Raising a lower bound for paired electrons, a few operators at a time: 8 electrons in 7 orbitals of the anion C=CC(C)=[C-]C with its C2–C3 bond stretched to 1.70 Å

The anion C₆H₉⁻ (SMILES C=CC(C)=[C-]C, with its heavy atoms numbered from the left), with its C2–C3 bond stretched from 1.44 to 1.70 Å. Bond lengths in Å: C1–C2 1.34; C3–C5 1.37; C5–C6 1.53. We keep 8 electrons in 7 localized RHF/6-31G orbitals, and freeze the other 38. Filled in the mean field: 1 = σ(C5–C6), 2 = π(C1–C2), 3 = π(C3–C5), 4 = sp(C5). Empty: 5 = π*(C1–C2), 6 = π*(C3–C5), 7 = σ*(C5–C6).

We keep only the states in which every orbital is empty or holds a pair (seniority zero), so that each orbital is a pseudospin. Let b_p remove the pair from orbital p, and n_p = b_p†b_p. Operators on different orbitals commute, b_p b_p = 0 and b_p b_p† = 1 − n_p. Then H = Σ ε_p n_p + Σ_(p<q) [V_pq n_p n_q + K_pq (b_p†b_q + b_q†b_p)], where ε is the energy of a pair, V the repulsion of two pairs and K the exchange integral. It is defined by these rounded values, in millihartree, and any others are zero.
ε1 = −5011, ε2 = −2768, ε3 = −4090, ε4 = −4433, ε5 = −2345, ε6 = −3983, ε7 = −3434
V12 = 531, V13 = 1245, V14 = 1599, V15 = 595, V16 = 1611, V17 = 2180, V23 = 801, V24 = 622, V25 = 1519, V26 = 711, V27 = 553, V34 = 1339, V35 = 921, V36 = 1488, V37 = 1307, V45 = 709, V46 = 1746, V47 = 1745, V56 = 822, V57 = 625, V67 = 1722
K13 = 9, K14 = 21, K16 = 22, K17 = 150, K23 = 5, K24 = 1, K25 = 128, K26 = 4, K34 = 18, K35 = 19, K36 = 117, K37 = 8, K45 = 1, K46 = 48, K47 = 33, K56 = 8, K67 = 26

E₀ is the lowest energy of this H for 4 pairs. Leaving out states can only raise the energy, so a lower bound for this H is not one for the whole active space. ⟨H⟩ is linear in the moments, the expectation values of normal-ordered products. As H is real, we can take the state to be real, so that a product and its adjoint have the same moment. Minimizing ⟨H⟩ over all values of the moments that meet a chosen set of necessary conditions is a semidefinite program, and gives a lower bound (the moment or sum-of-squares hierarchy, or bootstrap).

The conditions that we impose are:
- Products of occupations have the moments of some probability distribution over determinants with 4 pairs. Any other moment has the box bounds ±0.5.
- The square O†O has ⟨O†O⟩ ≥ 0 for every real combination O of the operators in a chosen basis, so that their moment matrix ⟨A†B⟩ is positive semidefinite. The basis can hold products of b, b† and n on up to two orbitals. The matrix has a block for each change in the number of pairs: b (with nb), b† (with nb†), b†b (with 1, n and nn), bb and b†b†. A moment enters the program when it first appears in H or in a condition, so a larger basis can bring new unknowns. So we test a candidate on the known part of its matrix, leaving out the operators whose products with it are new moments.

This H is small enough to diagonalize, so we do that first. To make a trial state, we take the main kets of the exact lowest state, and optimize and round their amplitudes. This trial state, which we don't normalize, gives an upper bound. Its kets list the orbitals that hold a pair.
ψ = 200|1 2 3 4⟩ − 36|1 3 4 5⟩ − 29|1 2 4 6⟩ − 16|2 3 4 7⟩ − 12|1 2 3 6⟩ + 5|1 4 5 6⟩ − 4|1 2 3 7⟩ − 3|1 2 4 5⟩ + 3|3 4 5 7⟩ − 2|2 3 4 6⟩ + 2|1 3 5 6⟩ + 2|2 4 6 7⟩
Its energy is U ≈ −10220.815, and its correlation energy, counted from its first ket, is 56. The orbitals hold 1.99, 1.94, 1.96, 1.99, 0.06, 0.05 and 0.01 electrons. By the gap we mean U minus the lower bound, and by a gain or loss a rise or fall of the lower bound. We also use E₀ to judge our progress and decide when to stop.

We start with these operators in the basis:
Block b: b1, b2, b3, b4, b5, b6, b7
The bound is then −10260.0.

At each step we look for single operators or small groups that would rule out the current minimizer, and shortlist them, mainly by cheap estimates that use ψ. We try each candidate by solving again, and keep the one that raises the bound most per operator. Those that we show or work through are picked afterwards: the winner, and a sample that favours large gains and violations. Choices are made before rounding, and ties or very near ties are broken arbitrarily. Gains, losses and computed bounds follow from the rounded gaps, so a very small gain or loss shows as zero. Moments, matrix entries, weights and other diagnostics are each rounded from unrounded values, so they can disagree in the last digits, or show as zero when small. Numbers are computed in floating point unless they are called proved. Proved bounds are rounded outwards, and the windows between them come from the printed numbers, as do percentages. By the minimizer we mean the optimal moments, taken near their analytic centre if they aren't unique.

The dual solution is a certificate: it writes ⟨H⟩ as the bound plus nonnegative terms, such as weighted squares. A term's slack is its value in ψ, so the slacks add up to the gap and show where the bound, or ψ, falls short. In a tight certificate, an operator's square can therefore have a large weight only if the operator nearly annihilates ψ. A certificate's split into squares isn't unique, so squares that we quote in different places can come from different splits. In tables, O combines the new operators, and perhaps some already in the basis, so that its square has a negative average at the minimizer.

Step 1. The gap is 39.2. We try 25 candidates, and show 8.
The off-diagonal moments that lower the minimizer's energy most, relative to ψ, are ⟨b1†b4⟩ = −0.5 (0.00 in ψ; coefficient 42 in ⟨H⟩, counting every term with this moment), ⟨b3†b4⟩ = −0.5 (0.01 in ψ; coefficient 36 in ⟨H⟩), ⟨b1†b3⟩ = −0.48 (0.00 in ψ; coefficient 18 in ⟨H⟩) and ⟨b2†b3⟩ = −0.5 (0.00 in ψ; coefficient 10 in ⟨H⟩).
add | O | ⟨O†O⟩ | in ψ | gain
n1, b1†b4, n1n4 | b1†b4 + 0.7 n1 − 0.5 n1n4 | −0.65 | 0.051 | 15.7
n1b2 | b2 − 0.9 n1b2 − 0.4 b1 | −0.23 | 0.17 | 0.7
n1b4 | b4 − 0.9 n1b4 + 0.4 b1 | −0.23 | 0.18 | 15.2
n2b1 | b1 − 0.9 n2b1 − 0.5 b2 | −0.22 | 0.28 | 0.5
n2b3 | b3 − 0.9 n2b3 + 0.5 b2 | −0.22 | 0.28 | 0.4
n4b1 | b1 − 0.9 n4b1 + 0.5 b4 | −0.22 | 0.26 | 11.0
b1†, b3†, b4† | b1† + b3† + b4† | −2.9 | 0.05 | 30.5
n1b4†, n4b1† | n1b4† + n4b1† | −1.0 | 0.01 | 15.7
We keep n1b4. To see why n1b4 and b4 go together, note that n1b4|1 2 3 4⟩ = b4|1 2 3 4⟩. So this ket of ψ is annihilated by n1b4 − b4. Its square averages to 0.006 in ψ, against 1.0 for n1b4 alone. The new certificate has n1b4 in the square of b4 − 0.99 n1b4 + 0.05 b1 + 0.03 b3, with weight 355.

Step 2. The gap is 24.01. We try 28 candidates, and show 11.
Terms with most slack, taking at most one from each block: 18(0.5 + ⟨n1b3†b4⟩) has 9; the square of b4 − 0.91 n1b4 + 0.73 b7 + 0.58 b6 + … with weight 267 has 5; 9.0(0.5 + ⟨b1†b3⟩) has 5.
(a) The minimizer has ⟨n1b3†b4⟩ = −0.5 (0.01 in ψ; coefficient 0 in ⟨H⟩), ⟨n3⟩ = 1, ⟨n1n4⟩ = 0.97, ⟨n3n4⟩ = 0.97 and ⟨n1n3n4⟩ = 0.97. For O = n1b4 − 0.9 n3b4 + 0.4 b3,
⟨O†O⟩ = ⟨n1n4⟩ + 0.81⟨n3n4⟩ + 0.16⟨n3⟩ − 1.8⟨n1n3n4⟩ + 0.8⟨n1b3†b4⟩ = 0.97 + 0.79 + 0.16 − 1.75 − 0.40 = −0.23, against 0.20 in ψ.
Adding n3b4 would bring in 5 new moments. It gains 8.81.
(b) The minimizer has ⟨n1⟩ = 1.00 and ⟨n1n3⟩ = 1.00. For O = n1b3† + n3b4†,
⟨O†O⟩ = [⟨n1⟩ − ⟨n1n3⟩] + [⟨n3⟩ − ⟨n3n4⟩] + 2⟨n1b3†b4⟩ = 0.00 + 0.03 − 1.00 = −0.97, against 0.04 in ψ.
Adding n1b3† and n3b4† would constrain ⟨n1b3†b4⟩, whose box-bound term has slack 9.3. They gain 9.79.
(c) The minimizer has ⟨b1†b3⟩ = −0.5 (0.00 in ψ; coefficient 18 in ⟨H⟩). For O = b1 − 0.9 n3b1 + 0.4 b3,
⟨O†O⟩ = ⟨n1⟩ + 0.81⟨n1n3⟩ + 0.16⟨n3⟩ − 1.8⟨n1n3⟩ + 0.8⟨b1†b3⟩ = 1.00 + 0.81 + 0.16 − 1.80 − 0.40 = −0.23, against 0.19 in ψ.
Adding n3b1 would bring in 5 new moments. It gains 4.59.
Gains from other candidates: the constant, b3†b1 and b4†b1 → 14.14; b3†b1 and b4†b1 → 9.79; n1b2 → 0.39; n1b3 → 4.31; n1b3, n3b4 and n4b3 → 14.37; b2†, b3† and n1b4† → 11.55; b4† and n1b3† → 9.79; n1b3† and n1b4† → 9.79.
We keep n3b4. Note that n3b4|1 2 3 4⟩ = b4|1 2 3 4⟩. So this ket of ψ is annihilated by n3b4 − b4. Its square averages to 0.021 in ψ, against 1.0 for n3b4 alone. The new certificate has n3b4 in the square of n3b4 − 0.51 b4 − 0.5 n1b4 − 0.1 b3 + …, with weight 97.

Step 3. The gap is 15.20. We try 29 candidates, and show 9.
Terms with most slack: 9.5(0.5 + ⟨b1†b3⟩) has 4.7; the square of b4 + 0.92 b6 + 0.84 b7 − 0.51 n3b4 + … with weight 177 has 4.1.
(a) The minimizer has ⟨b1†b3⟩ = −0.5 (0.00 in ψ; coefficient 18 in ⟨H⟩), ⟨n1⟩ = 1.00, ⟨n3⟩ = 0.99 and ⟨n1n3⟩ = 0.99. For O = b1 − 0.9 n3b1 + 0.5 b3,
⟨O†O⟩ = ⟨n1⟩ + 0.81⟨n1n3⟩ + 0.25⟨n3⟩ − 1.8⟨n1n3⟩ + ⟨b1†b3⟩ = 1.00 + 0.80 + 0.25 − 1.78 − 0.50 = −0.23, against 0.28 in ψ.
Adding n3b1 would bring in 4 new moments. It gains 4.58.
(b) For O = b1†b3 + 0.4 n1,
⟨O†O⟩ = [⟨n3⟩ − ⟨n1n3⟩] + 0.16⟨n1⟩ + 0.8⟨b1†b3⟩ = 0.00 + 0.16 − 0.40 = −0.24, against 0.17 in ψ.
Adding n1 and b1†b3 would constrain ⟨b1†b3⟩, whose box-bound term has slack 4.7. They gain 4.34.
Gains from other candidates: n1, b1†b3 and n1n3 → 4.82; n1b3 → 4.66; n4b3 → 0.92; b1† and b3† → 4.82; b1† and n1b3† → 4.82; b3† and n3b1† → 4.82; n1b3† and n3b1† → 4.82.
We keep n1b3. Note that n1b3|1 2 3 4⟩ = b3|1 2 3 4⟩. So this ket of ψ is annihilated by n1b3 − b3. Its square averages to 0.006 in ψ, against 1.0 for n1b3 alone. The new certificate has n1b3 in the square of n1b3 − 0.92 b3 − 0.85 n3b4 + 0.81 n1b4 + …, with weight 78.

If a square averages to −v at the minimizer, forcing it up to zero should raise the bound by about kv²/2, where k is its stiffness. A new operator often gains more than that, since it allows other squares too. One extra solve gives the stiffness of every square: 1/k = gᵀ(∇²Φ)⁻¹g, where g is the gradient of that average with respect to the independent moments, and Φ = −μ Σ log det is the interior-point solver's barrier, summed over the blocks and scalar inequalities, at the central path's point with μ = gap/200. These estimates can be a poor guide, so we leave them out at steps where box bounds account for much of the gap, and out of a step's table, or its set of worked examples, if that has an estimate far above the gap.

Step 4. The gap is 10.54. We try 30 candidates, and show 8.
Terms with most slack: the square of b4 + 0.6 b6 + 0.58 b7 − 0.57 n1b4 + … with weight 344 has 4.5; 2.2(0.5 + ⟨b2†b3⟩) has 1.1.
Off the diagonal, the energy is lowered most by ⟨b1†b7⟩ = −0.100 (−0.079 in ψ; coefficient 300 in ⟨H⟩), ⟨b2†b3⟩ = −0.5 (0.00 in ψ; coefficient 10 in ⟨H⟩) and ⟨b3†b4⟩ = −0.10 (0.01 in ψ; coefficient 36 in ⟨H⟩).
The minimizer has ⟨b2†b3⟩ = −0.5 (0.00 in ψ; coefficient 10 in ⟨H⟩), ⟨n2⟩ = 0.97 and ⟨n3⟩ = 0.99. For O = b2† + b3†,
⟨O†O⟩ = [1 − ⟨n2⟩] + [1 − ⟨n3⟩] + 2⟨b2†b3⟩ = 0.03 + 0.01 − 1.00 = −0.96, against 0.06 in ψ.
Adding b2† and b3† would give the enlarged matrix the lowest eigenvalue −0.48, whose eigenvector's square has stiffness 49, which suggests a gain of 5.6. They gain 1.10.
Other candidates:
add | lowest eigenvector of the enlarged matrix | eigenvalue −v | eigenvector's square in ψ | k | kv²/2 | gain
n2b3 | 0.7 n2b3 − 0.4 b3 − 0.4 b2 − 0.4 n1b3 + … | −0.17 | 0.24 | 88 | 1.3 | 0.88
n3b1 | 0.5 b3 − 0.5 n1b3 + 0.5 b1 − 0.5 n3b1 + … | −0.014 | 0.0076 | 2000 | 0.20 | 0.17
n3b2 | 0.7 b2 − 0.6 n3b2 + 0.3 b3 + 0.08 b4 + … | −0.12 | 0.14 | 210 | 1.5 | 1.02
n4b3 | 0.6 n3b4 + 0.5 n4b3 − 0.3 b4 − 0.3 n1b4 + … | −0.054 | 0.018 | 520 | 0.76 | 0.90
b2†, n2b3† | 0.7 n2b3† + 0.7 b2† | −0.49 | 0.028 | 49 | 5.9 | 1.14
b3†, n3b2†, n3b4† | 0.7 n3b2† + 0.5 b3† + 0.5 n3b4† | −0.74 | 0.027 | 19 | 5.2 | 2.57
n2b3†, n3b2† | 0.7 n2b3† + 0.7 n3b2† | −0.49 | 0.028 | 49 | 5.9 | 1.14
We keep n3b2. Note that n3b2|1 2 3 4⟩ = b2|1 2 3 4⟩. So this ket of ψ is annihilated by n3b2 − b2. Its square averages to 0.020 in ψ, against 0.95 for n3b2 alone. The new certificate has n3b2 in the square of b2 − n3b2 + 0.2 b3 − 0.1 n1b3 + …, with weight 11.

Step 5. The gap is 9.52. We try 31 candidates, and show 10.
The minimizer has ⟨n3b2†b4⟩ = −0.5 (0.00 in ψ; coefficient 0 in ⟨H⟩), ⟨n2⟩ = 0.97, ⟨n3⟩ = 0.99 and ⟨n3n4⟩ = 0.96. For O = b2† + n3b4†,
⟨O†O⟩ = [1 − ⟨n2⟩] + [⟨n3⟩ − ⟨n3n4⟩] + 2⟨n3b2†b4⟩ = 0.03 + 0.03 − 1.00 = −0.94, against 0.035 in ψ.
Adding b2† and n3b4† would give eigenvalue −0.47 and stiffness 11, so we expect 1.2. They gain 0.61.
Other candidates:
add | eigenvector | −v | in ψ | k | kv²/2 | gain
b2†b3, b4†b3 | 0.7 b4†b3 + 0.7 b2†b3 | −0.47 | 0.017 | 11 | 1.2 | 0.61
n1b2 | 0.7 n1b2 − 0.4 b2 − 0.4 n3b2 + 0.4 b1 + … | −0.16 | 0.17 | 3.3 | 0.04 | 0.06
n2b3 | 0.5 b2 − 0.5 n2b3 − 0.5 n3b2 + 0.3 b3 + … | −0.049 | 0.020 | 210 | 0.25 | 0.13
n3b1 | 0.5 b3 − 0.5 n1b3 + 0.5 b1 − 0.5 n3b1 + … | −0.012 | 0.0074 | 1600 | 0.12 | 0.13
n4b3 | 0.6 n3b4 + 0.5 n4b3 − 0.3 b4 − 0.3 n1b4 + … | −0.057 | 0.019 | 510 | 0.83 | 0.99
n1b2†, n2b1† | 0.7 n2b1† − 0.7 n1b2† | −0.48 | 0.018 | 1.3 | 0.15 | 0.06
n3b2†, n2b4† | 0.7 n2b4† + 0.7 n3b2† | −0.48 | 0.017 | 11 | 1.3 | 0.61
n4b2†, n3b4† | 0.7 n4b2† + 0.7 n3b4† | −0.48 | 0.018 | 11 | 1.3 | 0.61
b3†b4†, b3†b6† | 0.7 b3†b4† − 0.7 b3†b6† | −0.016 | 0.0001 | 9900 | 1.3 | 1.06
We keep n4b3.

Step 6. The gap is 8.53. We try 28 candidates.
As a check, we then solve for each operator not yet in block b, with these gains: n1b2 → 0.05; n1b5 → 0.05; n1b6 → 0.03; n1b7 → 0.72; n2b1 → 0.04; n2b3 → 0.07; n2b4 → 0.48; n2b5 → 0.00; n2b6 → 0.07; n2b7 → 0.00; n3b1 → 0.22; n3b5 → 0.01; n3b6 → 1.78; n3b7 → 0.18; n4b1 → 0.82; n4b2 → 0.48; n4b5 → 0.04; n4b6 → 1.73; n4b7 → 0.11; n5b1 → 0.00; n5b2 → 0.00; n5b3 → 0.01; n5b4 → 0.00; n5b6 → 0.00; n5b7 → 0.00; n6b1 → 0.00; n6b2 → 0.00; n6b3 → 0.14; n6b4 → 0.06; n6b5 → 0.00; n6b7 → 0.00; n7b1 → 0.12; n7b2 → 0.00; n7b3 → 0.00; n7b4 → 0.55; n7b5 → 0.00; n7b6 → 0.00.
The best of these is also the best of our candidates. We keep n3b6.

Step 7. The gap is 6.75. We try 29 candidates, and show 11.
Terms with most slack: the square of b4 + 0.98 b7 − 0.98 n1b4 + 0.46 b6 + … with weight 241 has 3.8.
(a) The minimizer has ⟨b2†b4⟩ = −0.50 (0.00 in ψ; coefficient 2 in ⟨H⟩), ⟨n2⟩ = 0.97, ⟨n4⟩ = 0.99 and ⟨n2n4⟩ = 0.97. For O = n2b4† + n4b2†,
⟨O†O⟩ = [⟨n2⟩ − ⟨n2n4⟩] + [⟨n4⟩ − ⟨n2n4⟩] + 2⟨b2†b4⟩ = 0.00 + 0.02 − 1.00 = −0.98, against 0.03 in ψ.
Adding n2b4† and n4b2† would give eigenvalue −0.49 and stiffness 14, so we expect 1.7. They gain 0.62.
(b) The minimizer has ⟨b1†b4⟩ = −0.052 (0.00 in ψ; coefficient 42 in ⟨H⟩), ⟨n1⟩ = 1.00 and ⟨n1n4⟩ = 0.985. For O = b4 − n1b4 + 0.9 b1 − 0.9 n4b1,
⟨O†O⟩ = ⟨n4⟩ + 1.81⟨n1n4⟩ + 0.81⟨n1⟩ − 3.62⟨n1n4⟩ + 1.8⟨b1†b4⟩ = 0.990 + 1.783 + 0.810 − 3.566 − 0.094 = −0.077, against 0.013 in ψ.
Adding n4b1 would bring in 6 new moments, and give eigenvalue −0.028 and stiffness 890, so we expect 0.35. It gains 0.97.
Gains from other candidates: b2†b3 and b4†b3 → 0.61; n1b7 → 0.85; n2b3 → 0.16; n2b4 → 0.46; n3b1 → 0.27; b2† and n2b4† → 0.62; b4† and n4b2† → 0.61; n2b4†, n4b2† and n3b4† → 0.62; b1†b4† and b1†b7† → 1.01.
We keep n4b1. The new certificate has n4b1 in the square of b4 − 0.99 n1b4 − 0.14 n4b1 + 0.14 b1 + …, with weight 121.

Step 8. The gap is 5.78. We try 29 candidates, and show 8.
add | eigenvector | −v | in ψ | k | kv²/2 | gain
b1†b4, b7†b4 | b1†b4 + 0.1 b7†b4 | −0.010 | 0.0006 | 63000 | 3.2 | 2.19
n1b7 | 0.8 b7 − 0.5 n1b7 + 0.07 b1 + … | −0.0063 | 0.00039 | 150000 | 3.0 | 2.20
n2b4 | 0.7 n2b4 − 0.3 b4 − 0.3 n3b4 − 0.3 n1b4 + … | −0.23 | 0.36 | 12 | 0.32 | 0.49
n4b7 | 0.8 n4b7 + 0.5 b7 + 0.08 n4b1 + 0.06 b1 + … | −0.016 | 0.0010 | 23000 | 2.9 | 2.13
n1b4†, n2b4†, n4b2† | 0.7 n4b2† + 0.5 n2b4† + 0.5 n1b4† | −0.69 | 0.019 | 8.1 | 1.9 | 0.63
n4b1†, n1b7† | n4b1† + 0.1 n1b7† | −0.010 | 0.0006 | 63000 | 3.2 | 2.18
n4b1†, n4b7† | n4b1† + 0.1 n4b7† | −0.010 | 0.0006 | 63000 | 3.2 | 2.19
b1b4, b4b7 | b4b7 + 0.1 b1b4 | −0.010 | 0.0005 | 61000 | 3.1 | 2.13
We keep n1b7. The new certificate has n1b7 in the square of n1b7 − 0.99 b7 − 0.22 n4b1 + 0.17 b4 + …, with weight 325.

Step 9. The gap is 3.58. We try 29 candidates, and show 8.
Terms with most slack: the square of b6 + 0.69 b7 + 0.48 b3 − 0.27 n1b3 + … with weight 341 has 1.3; 1.2(0.5 + ⟨n3b2†b4⟩) has 0.6.
Off the diagonal, the energy is lowered most by ⟨b1†b7⟩ = −0.085 (−0.079 in ψ; coefficient 300 in ⟨H⟩), ⟨b1†b3⟩ = −0.08 (0.00 in ψ; coefficient 18 in ⟨H⟩) and ⟨b2†b3⟩ = −0.13 (0.00 in ψ; coefficient 10 in ⟨H⟩).
add | eigenvector | −v | in ψ | k | kv²/2 | gain
b2†b3, b4†b3 | 0.7 b4†b3 + 0.7 b2†b3 | −0.48 | 0.017 | 26 | 3.0 | 0.62
n1b2 | 0.6 n1b2 + 0.4 n1b4 − 0.4 b2 − 0.3 n3b2 + … | −0.032 | 0.020 | 32 | 0.02 | 0.01
n2b3 | 0.6 n2b3 − 0.5 b2 + 0.5 n3b2 − 0.2 b3 + … | −0.070 | 0.024 | 190 | 0.47 | 0.16
n3b1 | 0.6 n1b3 + 0.5 n3b1 − 0.3 b3 − 0.3 b1 + … | −0.050 | 0.012 | 1800 | 2.3 | 0.62
n4b2 | 0.7 n4b2 − 0.4 b2 − 0.4 n3b2 − 0.2 n3b4 + … | −0.17 | 0.19 | 49 | 0.71 | 0.55
n3b2†, n2b4† | 0.7 n2b4† + 0.7 n3b2† | −0.48 | 0.017 | 26 | 3.0 | 0.62
n4b2†, n3b4† | 0.7 n3b4† + 0.7 n4b2† | −0.48 | 0.017 | 26 | 3.0 | 0.62
b1†b3†, b1†b7† | 0.7 b1†b3† − 0.7 b1†b7† | −0.0071 | 0.00019 | 73000 | 1.8 | 0.73
We keep n3b1. The new certificate has n3b1 in the square of n3b6 − 0.59 b6 − 0.28 b1 + 0.12 n3b1 + …, with weight 270.

Step 10. The gap is 2.962. We try 29 candidates, and show 7.
(a) The minimizer has ⟨n3b2†b4⟩ = −0.5 (0.00 in ψ; coefficient 0 in ⟨H⟩), ⟨n2⟩ = 0.97, ⟨n3⟩ = 0.98, ⟨n2n3⟩ = 0.95 and ⟨n2n4⟩ = 0.96. For O = n3b2† + n2b4†,
⟨O†O⟩ = [⟨n3⟩ − ⟨n2n3⟩] + [⟨n2⟩ − ⟨n2n4⟩] + 2⟨n3b2†b4⟩ = 0.03 + 0.01 − 1.00 = −0.96, against 0.03 in ψ.
Adding n3b2† and n2b4† would give eigenvalue −0.48 and stiffness 32, so we expect 3.7, except that a gain can't exceed the gap. They gain 0.623.
(b) The minimizer has ⟨n4⟩ = 0.99. For O = b4† + n3b2†,
⟨O†O⟩ = [1 − ⟨n4⟩] + [⟨n3⟩ − ⟨n2n3⟩] + 2⟨n3b2†b4⟩ = 0.01 + 0.03 − 1.00 = −0.96, against 0.03 in ψ.
Adding b4† and n3b2† would give eigenvalue −0.48 and stiffness 32, so we expect 3.7, except that a gain can't exceed the gap. They gain 0.622.
(c) The minimizer has ⟨n3n4⟩ = 0.97. For O = b2 − 0.9 n4b2 + 0.5 n3b4,
⟨O†O⟩ = ⟨n2⟩ + 0.81⟨n2n4⟩ + 0.25⟨n3n4⟩ − 1.8⟨n2n4⟩ + ⟨n3b2†b4⟩ = 0.97 + 0.78 + 0.24 − 1.73 − 0.50 = −0.24, against 0.26 in ψ.
Adding n4b2 would bring in 6 new moments, and give eigenvalue −0.18 and stiffness 49, so we expect 0.79. It gains 0.542.
Gains from other candidates: b2†b3 and b4†b3 → 0.622; n2b4 → 0.455; n3b2† and n3b4† → 0.622; n4b2† and n3b4† → 0.621.
We keep n4b2. Note that n4b2|1 2 3 4⟩ = b2|1 2 3 4⟩. So this ket of ψ is annihilated by n4b2 − b2. Its square averages to 0.004 in ψ, against 1.0 for n4b2 alone. The new certificate has n4b2 in the square of b2 − 0.78 n4b2 − 0.22 n3b2 + 0.07 n3b4 + …, with weight 13.

Step 11. The gap is 2.420. We try 29 candidates, and show 8.
Terms with most slack: the square of n3b6 − 0.63 b6 + 0.16 n4b3 − 0.15 b3 + … with weight 501 has 0.7.
Off the diagonal, the energy is lowered most by ⟨b2†b3⟩ = −0.13 (0.00 in ψ; coefficient 10 in ⟨H⟩), ⟨b4†b6⟩ = −0.069 (−0.058 in ψ; coefficient 96 in ⟨H⟩) and ⟨b1†b7⟩ = −0.0824 (−0.0790 in ψ; coefficient 300 in ⟨H⟩).
add | eigenvector | −v | in ψ | k | kv²/2 | gain
b2†b4, b3†b4 | 0.7 b3†b4 + 0.7 b2†b4 | −0.11 | 0.028 | 47 | 0.28 | 0.106
n1b2 | 0.8 n1b2 − 0.3 b2 − 0.3 n4b2 − 0.3 n3b2 + … | −0.20 | 0.24 | 1.3 | 0.026 | 0.065
n2b3 | 0.6 n2b3 + 0.6 n3b2 − 0.3 b2 − 0.3 n4b2 + … | −0.083 | 0.031 | 120 | 0.41 | 0.161
n2b4 | 0.6 n4b2 + 0.5 n2b4 − 0.3 b2 − 0.3 n3b2 + … | −0.043 | 0.018 | 230 | 0.21 | 0.080
n4b6 | 0.8 n4b6 + 0.4 n3b6 + 0.4 b6 + 0.09 n4b3 + … | −0.0020 | 0.0014 | 74000 | 0.15 | 0.390
n1b2†, n2b1† | 0.7 n2b1† − 0.7 n1b2† | −0.48 | 0.018 | 1.0 | 0.12 | 0.075
n2b3†, n3b2† | 0.7 n2b3† + 0.7 n3b2† | −0.11 | 0.028 | 77 | 0.47 | 0.160
b1†b3†, b1†b6†, b1†b7† | 0.8 b1†b7† − 0.6 b1†b3† − 0.3 b1†b6† | −0.0016 | 0.00008 | 260000 | 0.33 | 0.526
We keep n4b6. The new certificate has n4b6 in the square of n4b6 − 0.52 b6 + 0.32 n3b6 + 0.12 n4b3 + …, with weight 1507.

Step 12. The gap is 2.030. We try 28 candidates, and show 9.
(a) The minimizer has ⟨n4b2†b3⟩ = −0.13 (0.00 in ψ; coefficient 0 in ⟨H⟩), ⟨n4⟩ = 0.99, ⟨n2n4⟩ = 0.96 and ⟨n3n4⟩ = 0.97. For O = b2†b4 + b3†b4,
⟨O†O⟩ = [⟨n4⟩ − ⟨n2n4⟩] + [⟨n4⟩ − ⟨n3n4⟩] + 2⟨n4b2†b3⟩ = 0.03 + 0.02 − 0.26 = −0.21, against 0.057 in ψ.
Adding b2†b4 and b3†b4 would give eigenvalue −0.11 and stiffness 44, so we expect 0.27. They gain 0.107.
(b) The minimizer has ⟨n4b2†b6⟩ = 0.0118 (0.000 in ψ; coefficient 0 in ⟨H⟩), ⟨n3n4b2†b6⟩ = −0.0078 (0.000 in ψ; coefficient 0 in ⟨H⟩), ⟨n2⟩ = 0.970, ⟨n2n3⟩ = 0.9516, ⟨n2n6⟩ = 0.0234, ⟨n4n6⟩ = 0.021 and ⟨n2n3n6⟩ = 0.005. For O = b2 − n3b2 − 0.8 n4b6 − 0.7 n6b2,
⟨O†O⟩ = ⟨n2⟩ + ⟨n2n3⟩ + 0.64⟨n4n6⟩ + 0.49⟨n2n6⟩ − 2⟨n2n3⟩ − 1.6⟨n4b2†b6⟩ − 1.4⟨n2n6⟩ + 1.6⟨n3n4b2†b6⟩ + 1.4⟨n2n3n6⟩ = 1.9465 (diagonal) − 1.9603 (cross terms) = −0.0138, against 0.017 in ψ.
Adding n6b2 would bring in 12 new moments, and give eigenvalue −0.0048 and stiffness 7100, so we expect 0.082. It gains 0.200.
Gains from other candidates: n1b2 → 0.027; n2b3 → 0.161; n2b6 → 0.109; n4b5 → 0.002; n1b2† and n2b1† → 0.031; n2b3† and n3b2† → 0.161; b2†b4† and b4†b6† → 0.076.
We keep n6b2. The new certificate has n6b2 in the square of b2 − 0.6 n3b2 − 0.41 n6b2 − 0.4 n4b2 + …, with weight 215.

Step 13. The gap is 1.830. We try 29 candidates.
As a check, we then solve for each operator not yet in block b, with these gains: n1b2 → 0.030; n1b5 → 0.029; n1b6 → 0.006; n2b1 → 0.028; n2b3 → 0.022; n2b4 → 0.014; n2b5 → 0.000; n2b6 → 0.015; n2b7 → 0.018; n3b5 → 0.152; n3b7 → 0.011; n4b5 → 0.004; n4b7 → 0.002; n5b1 → 0.000; n5b2 → 0.000; n5b3 → 0.000; n5b4 → 0.000; n5b6 → 0.000; n5b7 → 0.000; n6b1 → 0.051; n6b3 → 0.005; n6b4 → 0.007; n6b5 → 0.154; n6b7 → 0.002; n7b1 → 0.003; n7b2 → 0.000; n7b3 → 0.082; n7b4 → 0.036; n7b5 → 0.000; n7b6 → 0.000.
The best of these is also the best of our candidates. We keep n6b5. The new certificate has n6b5 in the square of b5 − n6b5 − 0.21 b6 + 0.2 n3b6 + …, with weight 8.3.

Step 14. The gap is 1.676. We try 26 candidates, and show 7.
Off the diagonal, the energy is lowered most by ⟨b1†b7⟩ = −0.083 (−0.079 in ψ; coefficient 300 in ⟨H⟩), ⟨b4†b6⟩ = −0.069 (−0.058 in ψ; coefficient 96 in ⟨H⟩), ⟨b3†b4⟩ = −0.011 (0.008 in ψ; coefficient 36 in ⟨H⟩) and ⟨b1†b4⟩ = −0.006 (0.002 in ψ; coefficient 42 in ⟨H⟩).
add | eigenvector | −v | in ψ | k | kv²/2 | gain
b1†b4, b2†b4 | 0.7 b1†b4 − 0.7 b2†b4 | −0.48 | 0.019 | 0.48 | 0.055 | 0.032
n2b1 | 0.8 n2b1 − 0.3 b1 − 0.3 n4b1 − 0.3 n3b1 + … | −0.17 | 0.25 | 0.66 | 0.010 | 0.028
n2b6 | 0.6 b2 + 0.5 n2b6 − 0.3 b6 − 0.3 n3b2 + … | −0.0010 | 0.00045 | 160000 | 0.080 | 0.056
n3b5 | 0.7 b5 − 0.6 n3b5 − 0.5 n6b5 − 0.08 n6b2 + … | −0.00020 | 0.00013 | 1200000 | 0.024 | 0.072
n7b3 | 0.7 b7 − 0.4 b3 + 0.4 n1b3 + 0.4 n7b3 + … | −0.00040 | 0.00021 | 1500000 | 0.12 | 0.081
n1b2†, n2b1† | 0.7 n2b1† − 0.7 n1b2† | −0.48 | 0.018 | 0.48 | 0.055 | 0.032
b1†b3†, b1†b7† | 0.7 b1†b3† − 0.7 b1†b7† | −0.00090 | 0.00019 | 260000 | 0.11 | 0.097
We keep n7b3.

Step 15. The gap is 1.595. We try 27 candidates, and show 8.
add | eigenvector | −v | in ψ | k | kv²/2 | gain
b1†b4, b2†b4 | 0.7 b1†b4 − 0.7 b2†b4 | −0.48 | 0.019 | 0.48 | 0.055 | 0.032
n1b6 | 0.8 n1b6 + 0.5 n3b6 + 0.3 b6 + 0.1 n1b3 + … | −0.00062 | 0.00080 | 4600 | 0.001 | 0.006
n2b4 | 0.6 n4b2 − 0.5 b4 − 0.5 b2 + 0.3 n2b4 + … | −0.0031 | 0.0052 | 520 | 0.002 | 0.009
n2b6 | 0.6 b2 + 0.5 n2b6 − 0.3 b6 − 0.3 n3b2 + … | −0.0010 | 0.00045 | 160000 | 0.080 | 0.057
n3b5 | 0.7 b5 − 0.6 n3b5 − 0.5 n6b5 − 0.08 n6b2 + … | −0.00019 | 0.00012 | 1500000 | 0.027 | 0.070
n4b5 | 0.6 b5 − 0.6 n4b5 + 0.5 n6b5 + 0.09 n6b2 + … | −0.00017 | 0.000011 | 240000 | 0.003 | 0.006
n1b2†, n2b1† | 0.7 n2b1† − 0.7 n1b2† | −0.48 | 0.018 | 0.48 | 0.055 | 0.033
b2†b6†, b3†b6†, b5†b6† | 0.7 b3†b6† + 0.7 b2†b6† + 0.1 b5†b6† | −0.026 | <0.0001 | 310 | 0.10 | 0.184
We keep n3b5.

Step 16. The gap is 1.525. We try 28 candidates, and show 9.
Terms with most slack: the square of b6 − 0.45 n3b6 + 0.42 b7 − 0.38 n4b6 + … with weight 304 has 0.68.
add | eigenvector | −v | in ψ | k | kv²/2 | gain
b1†b4, b2†b4 | 0.7 b1†b4 − 0.7 b2†b4 | −0.48 | 0.019 | 0.48 | 0.055 | 0.033
n1b2 | 0.8 n1b2 − 0.3 b2 − 0.3 n4b2 − 0.3 n3b2 + … | −0.19 | 0.23 | 0.65 | 0.012 | 0.036
n1b5 | 0.8 n1b5 − 0.5 b5 − 0.4 n3b5 − 0.07 n6b5 + … | −0.0058 | 0.0072 | 670 | 0.011 | 0.034
n2b3 | 0.6 n3b2 + 0.5 n2b3 − 0.4 b2 + 0.3 n6b2 + … | −0.0085 | 0.011 | 1600 | 0.058 | 0.083
n2b6 | 0.5 n2b6 + 0.5 b2 − 0.4 n3b2 − 0.4 b6 + … | −0.0014 | 0.00059 | 180000 | 0.18 | 0.095
n6b3 | 0.6 n6b3 − 0.5 b2 + 0.4 n4b2 + 0.3 n4b3 + … | −0.0017 | 0.00076 | 5000 | 0.007 | 0.017
n6b4 | 0.6 n6b4 + 0.6 b2 − 0.5 n4b2 + 0.3 n3b4 + … | −0.0040 | 0.0027 | 400 | 0.003 | 0.008
n1b2†, n2b1† | 0.7 n2b1† − 0.7 n1b2† | −0.48 | 0.018 | 0.48 | 0.055 | 0.033
b2†b3†, b3†b6† | 0.7 b3†b6† − 0.7 b2†b3† | −0.0038 | 0.00074 | 26000 | 0.19 | 0.076
We keep n2b6.

Steps 17 to 25, showing only what we keep:
step | gap | add | O | ⟨O†O⟩ | in ψ | gain
17 | 1.430 | n2b5 | n2b5 − 0.1 n2b6 | −0.00023 | 0.000036 | 0.052
18 | 1.378 | n7b4 | b3 − n4b3 + 0.6 n7b4 + 0.5 n1b4 − 0.5 n3b4 | −0.00082 | 0.018 | 0.037
19 | 1.341 | b3†b7†, b4†b7†, b6†b7† | b3†b7† + b4†b7† + 0.2 b6†b7† | −0.041 | 0.0002 | 0.507
20 | 0.834 | n6b3 | b3 − n4b3 − n6b3 + 0.7 b6 − 0.7 n2b6 − 0.2 n6b2 | −0.0018 | 0.0017 | 0.068
21 | 0.766 | n1b6 | n1b6 − 0.7 n6b3 + 0.54 n1b4 − 0.47 b4 + 0.37 n1b3 − 0.23 b3 | −0.00061 | 0.0025 | 0.086
22 | 0.680 | n7b1 | n7b1 + 0.6 n7b4 | −0.0033 | 0.0045 | 0.094
23 | 0.586 | b1†b7† | b1†b7† + b3†b7† + 0.16 b6†b7† | −0.0078 | 0.00025 | 0.112
24 | 0.474 | b1b4, b1b7, b4b7 | b1b7 + b4b7 + 0.1 b1b4 | −0.0072 | 0.00004 | 0.123
25 | 0.351 | n5b6 | n2b6 − n3b6 − n4b6 + 0.9 n5b6 + 0.1 b5 | −0.00020 | 0.00042 | 0.030

At step 17 we also tried adding many operators at once and pruning them, but got no better small group. With 29 operators added, the bound is −10221.136 and the gap is 0.321. We stop here, because little is left to gain in this way.

Gains from completing one block: b†b → 0.139; b → 0.079; b† → 0.139; bb → 0.074; b†b† → 0.115.
Putting every allowed operator into the basis would leave a gap of 0.182.

A cheaper search takes the candidate with the highest score per operator at each step, without trying the others. Let −v be the lowest eigenvalue that the candidate's block would have at the minimizer, and s the average in ψ of that eigenvector's square. From the same start, each score picks up to 13 operators, and stops sooner if it finds no candidate that fits. These are its picks, and the gap after each:
By the violation v: b1†, b3† and b4† → 8.71; b2† → 6.86; b6† → 4.02; b5† → 3.94; b7† → 0.685; n1b4† and n4b1† → 0.631; n1b6† → 0.534; n1b6 → 0.513; n2b3† and n3b2† → 0.507.
By the relative violation v/(v + s): n1b7 → 37.1; n3b6 → 35.8; n4b6 → 35.6; n3b4 → 26.52; n6b4 → 26.14; n1b2 → 26.08; n2b1 → 26.03; n5b1 → 26.02; n2b7 → 26.02; b1†b4† and b1†b7† → 24.52; b1†b2† → 24.47; b1†b3† → 21.22.
By their product v²/(v + s): b1†, b3† and b4† → 8.71; b2† → 6.86; b6† → 4.02; b5† → 3.94; b7† → 0.685; n1b4† and n4b1† → 0.631; n1b6† → 0.534; n1b6 → 0.513; n1b7 → 0.425; n1b7† → 0.422.
The search above left 1.676 after 13 operators.

The sum-of-squares certificate for the conditions that we chose, rounded to rational numbers and verified in exact arithmetic, proves E₀ ≥ −10221.137. These are some of its main squares:
weight | operator | slack
3470 | n1b7 − 0.57 b7 − 0.05 n7b1 + 0.05 n7b4 + … | 0.066
2080 | b3 − 0.51 n1b3 − 0.49 n7b3 − 0.49 n4b3 + … | 0.005
1796 | n1b6 − 0.46 b6 − 0.17 n6b3 + 0.1 n1b3 + … | 0.048
1064 | n6b5 − 0.5 b5 − 0.43 n5b6 − 0.4 n2b6 + … | 0.022
862 | b6 − 0.59 n2b6 − 0.58 n5b6 − 0.28 n3b6 + … | 0.010
637 | b7 − 0.39 n7b1 + 0.1 b1 + 0.09 n7b4 + … | 0.054

With the trial state, we have proved −10221.137 ≤ E₀ ≤ −10220.815, a window of 0.322, or 0.58% of ψ's correlation energy. Our earlier diagonalization gave E₀ ≈ −10220.998, so the lower bound is off by 0.139 and the upper by 0.183.